Exact dimer ground states of a spin-½ chain with two dimers per cell

Each cell n ∈ ℤ has spins aₙ, bₙ, cₙ and dₙ of length ½ (ħ = 1), in that order. With Tₙ = aₙ + bₙ and Uₙ = cₙ + dₙ,

H = D + λV, D = Σₙ [0.5 Tₙ² + Uₙ²], V = Σₙ [cₙ·Tₙ₊₁ − dₙ·Tₙ₊₁ + cₙ·Tₙ].

Singlets on these dimers have energy 0. Bracket the range −λ₋ ≤ λ ≤ λ₊ in which no state is lower.

Bounds are rounded outwards (lower ones down, upper ones up), but values after ≈ are rounded to the nearest. Percentages come from the printed bounds.

If C is a spin, or a sum of spins, outside a dimer of total spin T, and has length at most ℓ, then −r T²/2 ≤ C·T ≤ ℓ T²/2, with r = 1 for ℓ = ½ and ℓ + 1 otherwise, the triplet being the worst case. H ≥ 0 as long as each dimer's term in D pays for its terms in λV.

For λ > 0, the terms of V, grouped by dimer, obey (cₙ₋₁ + cₙ)·Tₙ − dₙ₋₁·Tₙ ≥ −(2 + 1/2) Tₙ²/2, so λ₊ ≥ 2/5. H is also the sum of the translates of

0.125 T₁² + 0.375 T₂² + U₁² + λ[c₁·T₂ − d₁·T₂ + c₁·T₁],

which on a₁…b₂ first turns negative at |λ| = 2.0000 for total spin 0, 0.9430 for 1 and 0.9055 for 2 (and no sooner for any other), so λ₊ ≥ 0.905.

Any state with ⟨λV⟩ < 0 wins once |λ| > ⟨D⟩/|⟨V⟩|. Trial states that gained little or nothing are left out. As a product state that repeats every cell, couple d₁ + a₂ (spin 1) with c₁ to total spin ½, pointing up, so that, for example, ⟨c₁·d₁⟩ = −1/2, ⟨dᶻ₁⟩ = 1/3 and ⟨cᶻ₁⟩ = −1/6; point b₁ up. Per cell this has ⟨D⟩ = 17/12 and ⟨V⟩ = −41/36, so λ₊ ≤ 51/41 ≈ 1.2439. The best state of a finite run, with singlets elsewhere, gives λ₊ ≤ 1.2248 on c₁…b₂ (total spin 1), 1.0118 on c₁…d₂ (1) and 0.9696 on c₁…d₃ (2). Matrix-product states of bond dimension χ give λ₊ ≤ 1.5887/1.7118 ≤ 0.9281 (χ = 4) and 1.5086/1.6349 ≤ 0.9228 (χ = 8). Sharing each term among its copies in a cluster, equally or optimally, gives these lower bounds on λ₊:

best cluster tried of each length | equal shares | optimized | short of 0.9228 by | time
c₁…c₂ | 0.662 | 0.662 | 28% | 0.02 s
a₁…b₂ | 0.790 | 0.905 | 1.9% | 0.03 s
d₁…b₃ | 0.902 | 0.905 | 1.9% | 0.03 s
c₁…b₃ | 0.740 | 0.9133 | 1.0% | 0.06 s
b₁…b₃ | 0.740 | 0.9133 | 1.0% | 0.07 s
a₁…b₃ | 0.795 | 0.9176 | 0.56% | 0.2 s
d₁…b₄ | 0.882 | 0.9176 | 0.56% | 0.7 s
c₁…b₄ | 0.825 | 0.9186 | 0.46% | 4 s

So 0.9186 ≤ λ₊ ≤ 0.9228. The lower bound comes from the row c₁…b₄, and the upper from the state with χ = 8, by separate certificates that are not printed.

For λ < 0, the terms of −V, grouped by dimer, obey dₙ₋₁·Tₙ − (cₙ₋₁ + cₙ)·Tₙ ≥ −(1 + 1) Tₙ²/2, so λ₋ ≥ 1/2. H is also the sum of the translates of

0.125 T₁² + 0.375 T₂² + U₁² + λ[c₁·T₂ − d₁·T₂ + c₁·T₁],

which on a₁…b₂ first turns negative at |λ| = 3.0000 for total spin 0, 1.0155 for 1, 0.924995 for 2 and 6.0000 for 3, so λ₋ ≥ 0.924.

As a product state that repeats every cell, couple c₁ + a₂ (spin 1) with d₁ to total spin ½, pointing up, so that, for example, ⟨c₁·d₁⟩ = −1/2, ⟨cᶻ₁⟩ = 1/3 and ⟨dᶻ₁⟩ = −1/6; point b₁ up. Per cell this has ⟨D⟩ = 17/12 and ⟨V⟩ = 23/18, so λ₋ ≤ 51/46 ≈ 1.1087. Finite runs give λ₋ ≤ 1.0684 on c₁…d₂ (total spin 1), 1.0630 on c₁…b₃ (2) and 1.0032 on c₁…d₃ (2). Matrix-product states give λ₋ ≤ 1.5768/1.6633 ≤ 0.948 (χ = 4) and 1.4951/1.5871 ≤ 0.9421 (χ = 8). Clusters give these lower bounds on λ₋:

best cluster tried of each length | equal shares | optimized | short of 0.9421 by | time
c₁…c₂ | 0.874 | 0.874 | 7.2% | 0.02 s
a₁…b₂ | 0.790 | 0.9249 | 1.8% | 0.02 s
d₁…b₃ | 0.775 | 0.9249 | 1.8% | 0.03 s
c₁…b₃ | 0.863 | 0.9338 | 0.88% | 0.05 s
c₁…c₃ | 0.874 | 0.9338 | 0.88% | 0.09 s
a₁…b₃ | 0.816 | 0.9354 | 0.71% | 0.2 s
d₁…b₄ | 0.818 | 0.9354 | 0.71% | 0.7 s
c₁…b₄ | 0.896 | 0.9384 | 0.39% | 5 s

So 0.9384 ≤ λ₋ ≤ 0.9421. The lower bound comes from the row c₁…b₄, and the upper from the state with χ = 8, by separate certificates that are not printed.